C–H stretches of methyl hydrogen carbonate with 2 quanta

In methyl hydrogen carbonate (SMILES COC(=O)O), with the dihedrals O(terminal)–C–O–C near 0° and O(terminal)–C–O–H near 0°, take 3 C–H bonds that share their C atom, namely those of the CH₃ group, and no other motion. With Δrᵢ a bond's extension and Morse parameters a = (1.92, 1.94, 1.94) Å⁻¹, let xᵢ = aᵢΔrᵢ ∈ ℝ, pᵢ = −i∂/∂xᵢ and yᵢ = 1 − exp(−xᵢ). Masses, angles and B3LYP/def2-SVP force constants, rounded, give in cm⁻¹

H = 66.8p₁² + 68.2(p₂² + p₃²) − 3.62(p₁p₂ + p₁p₃) − 3.38p₂p₃ + 37400y₁² + 35600(y₂² + y₃²) + 290(y₁y₂ + y₁y₃) + 400y₂y₃.

With eigenvalues E₀ ≤ E₁ ≤ … counted by multiplicity, enclose the cluster E₄ to E₉, in which the bonds share 2 quanta. All claims are about this model, not about experiment.

Bounds, including derived ones and the highest Ritz value, are rounded outwards (lower ones down, upper ones up), and the fraction paid for each cross term is rounded up. Percentages come from the printed numbers.

Uncoupled, the Morse levels are 3161.215(v + ½) − 66.8(v + ½)² for bond 1 and 3116.357(v + ½) − 68.2(v + ½)² for bonds 2, 3. In products of those states the cluster's diagonal energies are 10569.3 for |200⟩; 10655.9 for |110⟩, |101⟩; 10471.4 for |020⟩, |002⟩; 10608.6 for |011⟩. Moving one quantum gives elements such as ⟨200|H|110⟩ = −45.8, ⟨110|H|101⟩ = −27.9, ⟨110|H|011⟩ = −33.5 and ⟨020|H|011⟩ = −38.1; for harmonic bonds 1 and 2 with a single quantum it would be −1.81·23.25 + 145/23.25 = −35.8, where 23.25 is the geometric mean of √(37400/66.8) and √(35600/68.2). The eigenvalues of this block are the usual local-mode estimate, and are not bounds.

To count levels, pay for each cross term out of its two squares (2|ab| ≤ a² + b²). That leaves (0.946, 0.948, 0.948) of the pᵢ² terms and (0.992, 0.99, 0.99) of the yᵢ² terms, so H is at least a sum of Morse oscillators with levels 3062.354(v + ½) − 63.1928(v + ½)² for bond 1 and 3019.041(v + ½) − 64.6536(v + ½)² for bonds 2, 3. It gives E₄ ≥ 10152.2, which is 274 too low. But it has just 10 states with at most 2 quanta, and the lowest of the others, |003⟩, proves E₁₀ ≥ 12783.3.

That is 2090 above the highest Ritz value in those 10 products, 10693.32, so Temple's inequality, with that Ritz vector's variance, gives E₉ ≥ 10687.81. For the other levels it would divide by spacings inside the cluster. Lehmann's method needs only the outer gap: if (H − λ)(H − 12783.3) is negative on a j-dimensional space, then E_(10−j) > λ. The table gives the distance between Lehmann's and Ritz's bounds before rounding, for three levels and for the widest in the cluster, which is also given relative to the cluster's spread of 265.

quanta in the basis | functions | E₀ | E₄ | E₉ | widest | widest/spread | time
≤ 2 | 10 | 0.072 | 9.4 | 5.5 | 9.4 | 3.5% | 40 ms
≤ 4 | 35 | 0.00061 | 1.4 | 0.69 | 1.4 | 0.53% | 70 ms
≤ 6 | 84 | 1.1×10⁻⁵ | 0.016 | 0.012 | 0.016 | 0.0060% | 100 ms
≤ 8 | 165 | 5.7×10⁻⁷ | 0.00046 | 0.00030 | 0.00046 | 0.00017% | 400 ms

The best enclosures are 4645.53565 ≤ E₀ ≤ 4645.53566 and the following. The last column is the Ritz state's weight on products with all quanta in one bond, uncertified.

level | enclosure | block's eigenvalue | which is | weight
E₄ | [10426.4951, 10426.4957] | 10429.99 | too high | 0.76
E₅ | [10460.4784, 10460.4789] | 10463.16 | too high | 0.96
E₆ | [10533.5835, 10533.5840] | 10536.58 | too high | 0.81
E₇ | [10616.6249, 10616.6254] | 10618.70 | too high | 0.24
E₈ | [10689.0303, 10689.0307] | 10690.91 | too high | 0.19
E₉ | [10691.3589, 10691.3593] | 10693.31 | too high | 0.04

The same calculation encloses the lower clusters. The lowest 3 levels of a cluster span [122.29, 122.30] with 1 quantum and [107.08, 107.09] with 2. So for these C–H bonds the span provably shrinks from 1 to 2 quanta.

Gaps and ratios use the printed bounds unless stated. Intermediate decimals and uncertified values are each rounded from full precision.